13 repelling beads joined by 22 springs

Classical beads a to m move in three dimensions. Each of the springs ab, ac, al, am, bc, cd, ci, de, df, dm, ef, fg, fl, gh, gi, gm, hi, ij, jk, jl, jm, kl has the energy r²/2, and each of the 78 pairs of beads adds 1/r, r being their distance. Springs can cross. Enclose the lowest energy E₀.

Bounds are rounded outwards (lower ones down, upper ones up), the best c down, and energies in other dimensions up. Unless stated otherwise, gaps come from the printed bounds.

For any w > 0, 1/r ≥ m(w) − wr²/2 with m = (3/2)w^(1/3), and equality at w = 1/r³. Giving each pair a weight w leaves Σ m(w) plus a quadratic form in the positions, with the matrix Ω = L − L(w), where L is the springs' graph Laplacian and L(w) that of the weights. So Ω ⪰ 0 proves E₀ ≥ Σ m(w).

Equal weights. The degrees are 4, 2, 4, 4, 2, 4, 4, 2, 4, 4, 2, 4, 4, and det(λ − L) = λ(λ³ − 9λ² + 24λ − 17)(λ³ − 11λ² + 34λ − 25)²(λ³ − 13λ² + 52λ − 65). Its lowest nonzero root, 1.0692, must cover the eigenvalue 13w of L(w), so w = 0.08224 (rounded down) and E₀ ≥ 50.87.

Paths. There are 22, 38, 18 pairs at graph distances D = 1, 2, 3. Try w = c/D³. By Cauchy–Schwarz a pair's r² is at most D times the sum of r² along a shortest path, so it loads each spring there by c/D², shared equally among such paths. The loads, divided by c, are
ci fl: 1 + 6/4 + (11/3)/9 = 2.9074
al cd fg ij: 1 + 5/4 + (8/3)/9 = 2.5463
am dm gm jm: 1 + 4/4 + (5/3)/9 = 2.1852
ac df gi jl: 1 + 3/4 + (4/3)/9 = 1.8981
bc ef hi kl: 1 + 2/4 + (10/3)/9 = 1.8704
ab de gh jk: 1 + 2/4 + (8/3)/9 = 1.7963
Loads up to 1 keep Ω ⪰ 0, so c ≈ 0.3439. The unrounded c gives m ≈ 1.0510, 0.5255, 0.3503 and E₀ ≥ 49.39. Testing Ω directly allows c = 0.5291, for 57.02.

Free weights. E is convex in the Gram matrix of the beads, so its minimum in 12 dimensions is easy to find, and its unrounded distances give the best w, here rounded down.
pairs | D | r | w | m | r in 3D
ab de gh jk | 1 | 1.243 | 0.52 | 1.2062 | 1.24
ac df gi jl | 1 | 1.127 | 0.697 | 1.3300 | 1.14
al cd fg ij | 1 | 1.531 | 0.278 | 0.9790 | 1.56
am dm gm jm | 1 | 1.353 | 0.403 | 1.1080 | 1.29
bc ef hi kl | 1 | 1.227 | 0.541 | 1.2222 | 1.22
ci fl | 1 | 1.691 | 0.206 | 0.8859 | 1.74
ad aj dg gj | 2 | 1.817 | 0.166 | 0.8244 | 1.85
af cj di gl | 2 | 2.250 | 0.0878 | 0.6667 | 2.29
ag dj | 2 | 2.497 | 0.0642 | 0.6006 | 2.54
ai cg dl fj | 2 | 2.122 | 0.104 | 0.7054 | 2.16
ak bd eg hj | 2 | 2.437 | 0.0691 | 0.6155 | 2.46
bi ch el fk | 2 | 2.717 | 0.0498 | 0.5519 | 2.75
bl ce fh ik | 2 | 2.736 | 0.0488 | 0.5481 | 2.80
bm em hm km | 2 | 2.343 | 0.0777 | 0.6401 | 2.27
cf cl fi il | 2 | 2.251 | 0.0876 | 0.6662 | 2.35
cm fm im lm | 2 | 1.470 | 0.314 | 1.0195 | 1.33
ae bj dh gk | 3 | 2.898 | 0.041 | 0.5172 | 2.93
ah bg dk ej | 3 | 3.288 | 0.0281 | 0.4560 | 3.33
be bk eh hk | 3 | 3.569 | 0.0219 | 0.4197 | 3.62
bf ck ei hl | 3 | 3.201 | 0.0304 | 0.4681 | 3.27
bh ek | 3 | 3.839 | 0.0176 | 0.3902 | 3.88
Ω has the diagonal 1.376, 0.533, 1.468, 1.376, 0.533, 1.468, 1.376, 0.533, 1.468, 1.376, 0.533, 1.468, 0.821, and exact elimination finds only the positive pivots 1.38, 0.365, 0.528, 0.859, 0.324, 0.317, 0.431, 0.03, 0.09, 0.05, 0.02, 0.004. So E₀ ≥ 59.53. Weights of 14 digits (0.01 s) give 59.566, and with the best of 150 descents in 3D,
59.566 ≤ E₀ ≤ 59.638.

Relative to the upper bound, the gap is 15% with equal weights, 17% with paths, 4.4% with the best c and 0.12% with free weights. The relaxed optimum spans 4 dimensions (numerically), with Σx² = 11.9, 11.9, 9.20, 0.513 along its principal axes. The trial has Σx² = 12.3, 12.3, 9.76. Of the gap, from unrounded values, 2.0% is the quadratic form Ω, and the tangents lose 98.0%, led by the rows of cm (58.8%), am (14.6%) and cf (6.9%). The best energies found in 1D (87.247) and in 2D (61.433) obey the same bound.